Band bottom of a centred rectangular array of quantum dots with plane group c2mm

A particle in the infinite continuum has H = −∇²/(4π²) + V. The cell is spanned by perpendicular vectors of lengths 1 and 1.5, with the extra translation (1/2, 1/2). With centres in fractional coordinates, V = −12 in discs of radius 0.09 centred at (0, 0.2) and (0, 0.8); V = −25 in a disc of radius 0.13 centred at (0, 1/2); and V = 0 elsewhere. Bound its least energy E₀.

Bounds are rounded outwards (lower ones down, upper ones up), and each term in a sum's upper bound is rounded up. Percentage widths come from the printed numbers.

The discs fill f = 4×π×0.09²/1.5 ≈ 0.06786 and 2×π×0.13²/1.5 ≈ 0.07079 of the cell. So ⟨V⟩ ≈ −2.5841, its variance is σ² ≈ 47.338, and −25 ≤ E₀ ≤ −2.58. Wave vectors are listed in the reciprocal basis, so exp(2πi G·r) is periodic for integers G = (h, j) with h + j even, and |G|² = h² + (4/9)j². The ground state is periodic, and every wave but the constant has kinetic energy t = |G|² ≥ 13/9. Temple's bound fails, since 13/9 − 25 doesn't exceed ⟨V⟩. Capping all those t at 13/9 lowers H to 13/9 + V minus 13/9 times the projector on the constant. So E is a lower bound if 13/9 + V − E is positive, with harmonic mean at least 13/9. At E = −23.67 that mean is 1/(0.06786/(13/9 + 11.67) + 0.07079/(13/9 − 1.33) + 0.86135/(13/9 + 23.67)) ≈ 1.520.

The Fourier coefficients are V(G) = Σ V f F S, where F = 2J₁(x)/x at x = 2π|G| × radius, and S is the mean of exp(−2πi G·r) over the centres. Let w sum |V(G)|² over a set of equivalent G, so that by Parseval the w total σ². Off the constant, H ≥ t − 25, so by the Schur complement any E below −212/9 with Σ w/(t − 25 − E) ≤ ⟨V⟩ − E is a lower bound. Try E = −24.13, with F and w calculated from unrounded values:

G | count | t | x | F | S | w | w/(t − 0.87) ≤
(1, 1) | 4 | 13/9 | 0.68, 0.98 | 0.943, 0.884 | 0.309, −1 | 7.050 | 12.273
(0, 2) | 2 | 16/9 | 0.75, 1.09 | 0.931, 0.859 | −0.809, 1 | 1.645 | 1.813
(2, 0) | 2 | 4 | 1.13, 1.63 | 0.848, 0.702 | 1, 1 | 7.468 | 2.386
(1, 3) | 4 | 5 | 1.26, 1.83 | 0.813, 0.637 | −0.809, −1 | 11.064 | 2.679
(2, 2) | 4 | 52/9 | 1.36, 1.96 | 0.786, 0.590 | −0.809, 1 | 1.105 | 0.226
(0, 4) | 2 | 64/9 | 1.51, 2.18 | 0.741, 0.513 | 0.309, 1 | 2.398 | 0.385
(3, 1) | 4 | 85/9 | 1.74, 2.51 | 0.667, 0.394 | 0.309, −1 | 1.12 | 0.131
(2, 4) | 4 | 100/9 | 1.88, 2.72 | 0.617, 0.319 | 0.309, 1 | 2.07 | 0.203

The remaining 13.418, or 28% of σ², has t ≥ 109/9 and adds at most 1.194. The total, 21.290, is under ⟨V⟩ − E ≥ 21.545, so E₀ ≥ −24.13, which is worse than −23.67.

Now keep all waves below t = Λ, and write [g] for a function's matrix in them. Schur's bound subtracts ([V²] − [V]²)/(Λ − 25 − E) from [V]. Capping the kinetic energy at Λ replaces [V] by [1/(Λ + V − E)]⁻¹ − Λ + E, since a positive g is at least [1/g]⁻¹. Either way, E is a lower bound if t plus that matrix has no eigenvalue below E.

waves | Λ | Ritz (upper) | Schur | capped | width/(⟨V⟩ − E₀) | time
1 | 13/9 | −2.58 | −25.62 | −23.67 | 125% | 3 ms
7 | 4 | −8.95 | −28.53 | −22.17 | 78% | 4 ms
23 | 100/9 | −16.67 | −25.33 | −20.43 | 22% | 5 ms
69 | 277/9 | −19.36 | −20.03 | −19.78 | 2.5% | 16 ms
201 | 85 | −19.466 | −19.584 | −19.566 | 0.59% | 47 ms
597 | 256 | −19.493 | −19.515 | −19.513 | 0.12% | 0.6 s

So −19.513 ≤ E₀ ≤ −19.493. From 69 waves on, the width falls about as Λ^−1.4. The Ritz state has kinetic energy 4.3, and 1.2×10⁻⁵% and 95% of its weight in the two sets of discs, which fill 6.8% and 7.1%.

Second-order perturbation theory has Σw/t ≈ 4.881 + 0.925 + 1.867 + 2.213 + 0.191 + 0.337 + 0.119 + 0.186, plus at most 1.108. Its energy, in [−14.42, −13.30], is provably too high.

At other strengths:

V scaled by | ⟨V⟩ | capped, one wave | E₀ from 201 waves
−1 | 2.58 | 0.18 | [0.633, 0.643]
0.25 | −0.65 | −4.94 | [−2.698, −2.684]
1 | −2.58 | −23.67 | [−19.566, −19.466]
4 | −10.34 | −98.66 | [−93.40, −92.99]